Casimir bounds for Mn₁₀ as a strip of 8 edge-sharing triangles

All 10 sites are Mn³⁺ (s = 2). H = Σ J Sᵢ·Sⱼ over 17 bonds (model values, cm⁻¹):
J = 10 on 3–5, 4–6, 5–7, 6–8
J = −8 on 1–2, 2–3, 3–4, 4–5, 5–6, 6–7, 7–8, 8–9, 9–10
J = 4 on 1–3, 2–4, 7–9, 8–10
Bound E₀, the lowest of its 9,765,625 energies, by splitting H into solvable pieces.

Bounds are rounded outwards (lower ones down, upper ones up). Gaps, the slack and its shares come from the printed numbers.

If H is a sum of pieces, E₀ is at least the sum of their lowest eigenvalues. S(A) sums the spins on the sites A, so S(A)² = Σ s(s+1) + 2Σ Sᵢ·Sⱼ. Two such spins of sizes a and b, coupled to c (written a ⊗ b → c), have S(A)·S(B) = [c(c+1) − a(a+1) − b(b+1)]/2. Images are under (1 10)(2 9)(3 8)(4 7)(5 6).

Minimizing each bond, E₀ ≥ −9×8×2×2 − 4×4×2×(2 + 1) − 4×10×2×(2 + 1) = −624. That would need S₃·S(1,5) = −2×6 = −12, below its minimum −10.

A star is a site with some of its neighbours. A linear program shares the couplings among stars:
  4 S₃·S(1,5) ≥ −4×2×(4 + 1) = −40; likewise S₈·S(6,10)
  4 S₄·S(2,6) ≥ −4×2×(4 + 1) = −40; likewise S₇·S(5,9)
  6 S₅·S(3,7) ≥ −6×2×(4 + 1) = −60; likewise S₆·S(4,8)
  −8 S₁·S₂ ≥ −8×2×2 = −32; likewise S₉·S₁₀
  −8 S₂·S₃ ≥ −8×2×2 = −32; likewise S₈·S₉
  −8 S₃·S₄ ≥ −8×2×2 = −32; likewise S₇·S₈
  −8 S₄·S₅ ≥ −8×2×2 = −32; likewise S₆·S₇
  −8 S₅·S₆ ≥ −8×2×2 = −32
Pairs in several pieces get their full J: 6 + 4 = 10 on 3–5, 4–6 (and pairs equivalent by symmetry). So E₀ ≥ −2×40 − 2×40 − 2×60 − 2×32 − 2×32 − 2×32 − 2×32 − 32 = −568. Triangles such as S(1,2,3)² gain nothing. Bicliques such as S(1,4)·S(2,3) gain nothing.

S(A)², S(B)² and S(A)·S(B) commute, so mixed pieces are solvable too, bonded or not:
  −4 S₂·S(1,3) + 2 S(1,3)² is least at 2 ⊗ 2 → 4: −4×4 + 2×6 = −4 [2 images]
  −4 S₃·S(2,4) + 2 S(2,4)² is least at 2 ⊗ 2 → 4: −4×4 + 2×6 = −4 [2 images]
  −4 S₄·S(3,5) + 2 S(3,5)² is least at 2 ⊗ 2 → 4: −4×4 + 2×6 = −4 [2 images]
  6 S₅·S(3,7) ≥ −6×2×(4 + 1) = −60; likewise S₆·S(4,8)
  −4 S₅·S(4,6) + 2 S(4,6)² is least at 2 ⊗ 2 → 4: −4×4 + 2×6 = −4 [2 images]
  −4 S₁·S₂ ≥ −4×2×2 = −16; likewise S₉·S₁₀
Pairs in several pieces get their full J: −2×4 = −8 on 1–2, 2–3, 3–4, 4–5, 5–6; 6 + 4 = 10 on 3–5, 4–6 (and pairs equivalent by symmetry). Subtract the squares' s(s+1) terms, 32×6 = 192. So E₀ ≥ −2×4 − 2×4 − 2×4 − 2×60 − 2×4 − 2×16 − 192 = −376.

Any state's mean energy bounds E₀ from above. A collinear state with 5, 6 down frustrates 1–3, 2–4, 4–5, 6–7, 7–9, 8–10 and gives −4×40 − 7×32 + 4×16 + 2×32 = −256. In a coupled state Sᵢ acts as gᵢS(A) (projection theorem), with g = 1 at first. Joining A to B adds the energy K times the product S(A)·S(B), where K = Σ J gᵢgⱼ over the bonds between them:
  Align S(1,2) to 4: g = 1/2, inner bonds −8×4 = −32.
  Align S(3,7) to 4: g = 1/2.
  Align S(4,8) to 4: g = 1/2.
  Align S(9,10) to 4: g = 1/2, inner bonds −8×4 = −32.
  S(4,8) with S₆, 4 ⊗ 2 → 2: product (6 − 20 − 6)/2 = −10, K = 2×10×(1/2) = 10, energy −100; g scales by (20 − 10)/6 = 5/3 and −2/3.
  S(1,2) with S(4,6,8), 4 ⊗ 2 → 2: product (6 − 20 − 6)/2 = −10, K = 4×(1/2)×(5/6) = 5/3, energy −50/3; g scales by (20 − 10)/6 = 5/3 and −2/3.
  S(3,7) with S₅, 4 ⊗ 2 → 2: product (6 − 20 − 6)/2 = −10, K = 2×10×(1/2) = 10, energy −100; g scales by (20 − 10)/6 = 5/3 and −2/3.
  S(1,2,4,6,8) with S(3,5,7), 2 ⊗ 2 → 4: product (20 − 6 − 6)/2 = 4, K = 4×(5/6)×(5/6) − 8×(5/6)×(5/6) − 2×8×(−5/9)×(5/6) − 8×(−2/3)×(−5/9) − 8×(−2/3)×(4/9) − 8×(4/9)×(5/6) = 29/27, energy 116/27; g scales by 1/2 and 1/2.
  S(1…8) with S(9,10), 4 ⊗ 4 → 0: product (0 − 20 − 20)/2 = −20, K = 4×(5/12)×(1/2) − 8×(−5/18)×(1/2) + 4×(−5/18)×(1/2) = 25/18, energy −250/9.
So E₀ ≤ −2×32 − 2×100 − 50/3 + 116/27 − 250/9 = −8212/27, with S = 0.

method | certified E₀ | relative gap to −329.03
17 bonds | ≥ −624.00 | 90%
+ 76 stars | ≥ −568.00 | 73%
+ 8 triangles | ≥ −568.00 | 73%
+ 7 bicliques | ≥ −568.00 | 73%
12 pieces as above | ≥ −376.00 | 14%
best mixed pieces found (1 s) | ≥ −369.67 | 12%
SDP, ⟨O†O⟩ ≥ 0 for O linear in the spins (25 moments, <0.1 s) | ≥ −437.39 | 33%
SDP, O quadratic (560 moments, 0.4 s) | ≥ −336.07 | 2.1%
collinear | ≤ −256.00 | 22%
coupled | ≤ −304.14 | 7.6%
matrix-product state (80 multiplets kept, S = 1, 2 s) | ≤ −329.03 | 0

Uncertified ⟨Sᵢ·Sⱼ⟩, averaged over images, in the matrix-product state (coupled state in brackets): 3.31 (4.00) on 1–2, −1.46 (2.78) on 1–3, 1.17 (2.78) on 2–3, −3.67 (−4.17) on 2–4, 1.28 (−1.85) on 3–4, −4.68 (−5.00) on 3–5, 0.01 (1.48) on 4–5, −4.68 (−5.00) on 4–6, 1.07 (−1.19) on 5–6. The last split's slack, −329.03 + 376 = 46.97, divides among its pieces by how far their means in that state (from unrounded correlations) exceed their minima:
piece | mean | minimum | share with images
−4 S₅·S(4,6) + 2 S(4,6)² | 0.9 | −4 | 21%
−4 S₂·S(1,3) + 2 S(1,3)² | 0.2 | −4 | 18%
−4 S₄·S(3,5) + 2 S(3,5)² | 0.1 | −4 | 17%
6 S₅·S(3,7) | −56.1 | −60 | 17%
−4 S₃·S(2,4) + 2 S(2,4)² | −0.5 | −4 | 15%
−4 S₁·S₂ | −13.2 | −16 | 12%